Lowest level of a polyomino of 14 squares with free and attractive walls

· A B · · ·
· C D E F G
H I J K · ·
· L M N · ·

In the union of these 14 unit squares, a particle has the energy ∫|∇ψ|² + ∮αψ², so that ∂ψ/∂n + αψ = 0 on the boundary. Here α = −1 along the bottom of LMN; and α = 0 (free, or Neumann) on every other wall. Bound the lowest eigenvalue λ, in the continuum. Also bound s = ∫ψ² over the wall with α = −1, for the normalized ground state.

Bounds are rounded outwards (lower ones down, upper ones up). Gaps and the bounds on s come from the printed numbers.

A constant ψ gives λ ≤ (−1×3)/14 = −3/14. Along a straight run of squares, the energy per unit probability is at least the lowest level of an interval with the same length and end coefficients.

direction | runs | length | α at the ends | level ≥
along x | AB | 2 | 0, 0 | 0
along x | CDEFG | 5 | 0, 0 | 0
along x | HIJK | 4 | 0, 0 | 0
along x | LMN | 3 | 0, 0 | 0
along y | ACIL, BDJM | 4 | −1, 0 | −1.0014
along y | EKN | 3 | −1, 0 | −1.0097
along y | F, G, H | 1 | 0, 0 | 0

No square's two runs are cheaper than E's, so slicing gives λ ≥ −1.0097.

From above, try a piecewise bilinear ψ with these corner values:

 ·  1  1  1  ·  ·  ·
 ·  1  1  1  1  1  0
 3  2  2  3  2  1  0
 2  5  7  7  7  ·  ·
 · 19 19 20 20  ·  ·

Summed over A to N, ∫|∇ψ|² = (0 + 0 + 6 + 16 + 16 + 4 + 6 + 28 + 106 + 124 + 124 + 1024 + 940 + 1014)/6 = 568 and ∫ψ² = (36 + 36 + 84 + 118 + 118 + 58 + 12 + 334 + 628 + 874 + 874 + 6136 + 6790 + 7068)/36 = 1287/2. The integral of ψ² is 3424/3 where α = −1. So λ ≤ −3440/3861 ≤ −0.8909.

Hersch's method gives each shared edge its own number p, and adds p∫ψ² over that edge to the energy on one side and −p∫ψ² on the other, which changes nothing in total. Each square then separates into intervals with these Robin coefficients at their ends (α at walls), and λ is at least the lowest square's level. The table gives each interval's two coefficients and its ground state, with rounded constants and coordinates measured within the square, and adds up the exact levels, each rounded down.

square | x ends: ground state | y ends: ground state | level ≥
A | (0, −0.054): cosh(0.234x) | (−0.716, 0): cosh(0.961(1−y)) | −0.0550 − 0.9241 = −0.9791
B | (0.054, 0): cos(0.230(1−x)) | (−0.78, 0): cosh(1.02(1−y)) | 0.0530 − 1.0314 = −0.9784
C | (0, −0.161): cosh(0.412x) | (−0.866, 0.716): cosh(0.899(1−y) + 1.1) | −0.1701 − 0.8085 = −0.9786
D | (0.161, −0.077): cos(0.264x − 0.55) | (−0.989, 0.78): cosh(1.02(1−y) + 1.0) | 0.0696 − 1.0489 = −0.9793
E | (0.077, 0.952): cos(0.899x − 0.085) | (−1.164, 0): cosh(1.34(1−y)) | 0.8087 − 1.7866 = −0.9779
F | (−0.952, 0.749): cosh(0.989(1−x) + 0.99) | (0, 0): 1 | −0.9783
G | (−0.749, 0): cosh(0.989(1−x)) | (0, 0): 1 | −0.9788
H | (0, −0.749): cosh(0.989x) | (0, 0): 1 | −0.9788
I | (0.749, −0.049): cos(0.731x − 0.80) | (−1.194, 0.866): cosh(1.23(1−y) + 0.88) | 0.5340 − 1.5129 = −0.9789
J | (0.049, 0): cos(0.220(1−x)) | (−1.01, 0.989): cosh(1.01(1−y) + 2.2) | 0.0482 − 1.0267 = −0.9785
K | (0, 0): 1 | (−1.012, 1.164): sinh(0.990(1−y) + 1.3) | −0.9794
L | (0, −0.036): cosh(0.191x) | (−1, 1.194): sinh(0.971(1−y) + 1.1) | −0.0365 − 0.9426 = −0.9791
M | (0.036, −0.017): cos(0.135x − 0.26) | (−1, 1.01): sinh(0.998(1−y) + 2.6) | 0.0182 − 0.9969 = −0.9787
N | (0.017, 0): cos(0.130(1−x)) | (−1, 1.012): sinh(0.998(1−y) + 2.5) | 0.0169 − 0.9963 = −0.9794

Hence λ ≥ −0.9794, set by K and N. Subdividing tightens this. Each row below uses the optimal p on its grid for the lower bound, and Rayleigh–Ritz with piecewise biquadratic functions for the upper one. Graded parts grow as 1:3:5:… from both ends.

parts per side | numbers p | functions | lower | upper | gap/(−upper) | time
1 | 18 | 77 | −0.9790 | −0.9691 | 1.0% | 7 ms
2 equal | 92 | 265 | −0.9754 | −0.9715 | 0.40% | 10 ms
4 graded | 408 | 977 | −0.9733 | −0.9722 | 0.11% | 30 ms
8 graded | 1712 | 3745 | −0.97262 | −0.97233 | 0.030% | 0.1 s
16 graded | 7008 | 14657 | −0.972424 | −0.972351 | 0.0075% | 0.6 s

If α = −1 is changed to β, the old ground state shows that the new level is at most −0.972351 + (β + 1)s.

β | lower | upper | hence
−1.5 | −2.2321 | −2.2319 | s ≤ 2.52
−1.1 | −1.1838 | −1.1835 | s ≤ 2.12
−0.9 | −0.78224 | −0.78211 | s ≥ 1.90
−0.5 | −0.24264 | −0.24258 | s ≥ 1.45

The best biquadratic trial state has s = 2.01.